The hyperfine ground state of a metal ion with 19 nuclei

A spin 3/2, S₁, has H = Σ A S₁·I (model values, MHz) with 1 × ⁵¹V (I = 7/2, A = 30), 4 × ³¹P (I = 1/2, A = 15), 2 × ³¹P (I = 1/2, A = 12), 2 × ¹⁴N (I = 1, A = 8), 4 × ¹H (I = 1/2, A = 6), 4 × ³¹P (I = 1/2, A = 5) and 2 × ³¹P (I = 1/2, A = −4). Bound the lowest energy E₀.

Bounds are rounded outwards (lower ones down, upper ones up), term by term in the sums for δ. Errors come from the printed bounds.

E₀ is at least the sum of the minima of H's parts, and for spins a ≤ b a dot product lies between −a(b+1) and ab. Nucleus by nucleus, E₀ ≥ −30×(3/2)×(7/2 + 1) − 4×15×(1/2)×(3/2 + 1) − 2×12×(1/2)×(3/2 + 1) − 2×8×1×(3/2 + 1) − 4×6×(1/2)×(3/2 + 1) − 4×5×(1/2)×(3/2 + 1) − 2×4×(3/2)×(1/2) = −408.5.

Call the groups' total spins S₂ to S₈. A star of bonds has no sign problem, so by Perron–Frobenius the ground state has each at its largest size, K = 7/2 for S₂, 4×1/2 = 2 for S₃, 2×1/2 = 1 for S₄, 2×1 = 2 for S₅, 4×1/2 = 2 for S₆, 4×1/2 = 2 for S₇ and 2×1/2 = 1 for S₈. Lieb–Mattis gives its total spin, S = |7/2 + 2 + 1 + 2 + 2 + 2 − 1 − 3/2| = 10. The collinear state gives E₀ ≤ −(3/2)×(30×7/2 + 15×2 + 12×1 + 8×2 + 6×2 + 5×2 + 4×1) = −283.5, and group by group E₀ ≥ −30×(3/2)×(7/2 + 1) − 15×(3/2)×(2 + 1) − 12×1×(3/2 + 1) − 8×(3/2)×(2 + 1) − 6×(3/2)×(2 + 1) − 5×(3/2)×(2 + 1) − 4×(3/2)×1 = −391.5.

Slice the couplings into nested layers, each with one coupling to a sum of spins S(…):
  15 S₁·S₂ ≥ −15×(3/2)×(7/2 + 1) = −101.25
  3 S₁·S(2,3) ≥ −3×(3/2)×(11/2 + 1) = −29.25
  4 S₁·S(2,3,4) ≥ −4×(3/2)×(13/2 + 1) = −45
  2 S₁·S(2,3,4,5) ≥ −2×(3/2)×(17/2 + 1) = −28.5
  S₁·S(2…6) ≥ −1×(3/2)×(21/2 + 1) = −17.25
  5 S₁·S(2…7) ≥ −5×(3/2)×(25/2 + 1) = −101.25
  −4 S₁·S₈ ≥ −4×(3/2)×1 = −6
So E₀ ≥ −328.5.

The negative couplings give at least −6, and the positive ones can be treated better. Split S₁ into 3 spins 1/2, and minimize each alone. For spin 1/2 and A > 0 the ground state has every group up and the central spin down, mixed with single flip-flops. Its energy is −ΣAK/2 − δ, where the secular equation reads δ = Σ A²K/(2ΣAK + 2δ − A). Here 2ΣAK = 370 and A²K = 30²×7/2 = 3150, 15²×2 = 450, 12²×1 = 144, 8²×2 = 128, 6²×2 = 72, 5²×2 = 50. The right side falls with δ, so upper and lower bounds alternate, starting from half the largest A:
  δ ≤ 15 gives δ ≥ 3150/370 + 450/385 + 144/388 + 128/392 + 72/394 + 50/395 ≥ 8.51 + 1.16 + 0.37 + 0.32 + 0.18 + 0.12 = 10.66
  δ ≥ 10.66 gives δ ≤ 3150/361.32 + 450/376.32 + 144/379.32 + 128/383.32 + 72/385.32 + 50/386.32 ≤ 8.72 + 1.2 + 0.38 + 0.34 + 0.19 + 0.13 = 10.96
  δ ≤ 10.96 gives δ ≥ 3150/361.92 + 450/376.92 + 144/379.92 + 128/383.92 + 72/385.92 + 50/386.92 ≥ 8.703 + 1.193 + 0.379 + 0.333 + 0.186 + 0.129 = 10.923
  δ ≥ 10.923 gives δ ≤ 3150/361.846 + 450/376.846 + 144/379.846 + 128/383.846 + 72/385.846 + 50/386.846 ≤ 8.706 + 1.195 + 0.38 + 0.334 + 0.187 + 0.13 = 10.932
So E₀ ≥ −6 − 3×(370/4 + 10.932) = −316.296.

From above, couple spins of sizes a and b to c (a ⊗ b → c), step by step. In a coupled state Sᵢ acts as gᵢS(X) (projection theorem), with g = 1 at first. Joining X to Y adds the energy G times the product S(X)·S(Y), where G = Σ A gᵢgⱼ over the bonds between them:
  Align S(2,3,4,5) to 17/2: g = 2/17 for spin 1, 4/17 for spin 2 and 7/17 for spin 7/2.
  Align S(6,7) to 4: g = 1/2.
  S₁ with S(2,3,4,5), 3/2 ⊗ 17/2 → 7: product (56 − 3.75 − 80.75)/2 = −14.25, G = 30×(7/17) + 15×(4/17) + 12×(2/17) + 8×(4/17) = 326/17, energy −9291/34; g scales by (3.75 − 14.25)/56 = −3/16 and 19/16.
  S(1…5) with S(6,7), 7 ⊗ 4 → 11: product (132 − 56 − 20)/2 = 28, G = 6×(−3/16)×(1/2) + 5×(−3/16)×(1/2) = −33/32, energy −28.875; g scales by (56 + 28)/132 = 7/11 and 4/11.
  S(1…7) with S₈, 11 ⊗ 1 → 10: product (110 − 132 − 2)/2 = −12, G = −4×(−21/176) = 21/44, energy −63/11.
So E₀ ≤ −9291/34 − 28.875 − 63/11 < −307.86, with S = 10.

Diagonalizing 708 states certifies −315.21 ≤ E₀ ≤ −315.20 MHz. Measured from the upper end, and relative to the 31.7 that it gains below the collinear state, the errors are 294% for nuclei, 241% for groups, 42% for layers, 3.5% for δ and 23% for the coupled state. At total Sᶻ = 10, ⟨Sᶻ⟩ ≈ −1.308 for S₁, 3.324 for S₂, 1.958 for S₃, 0.984 for S₄, 1.979 for S₅, 1.984 for S₆, 1.987 for S₇ and −0.907 for S₈, which add up to it apart from rounding.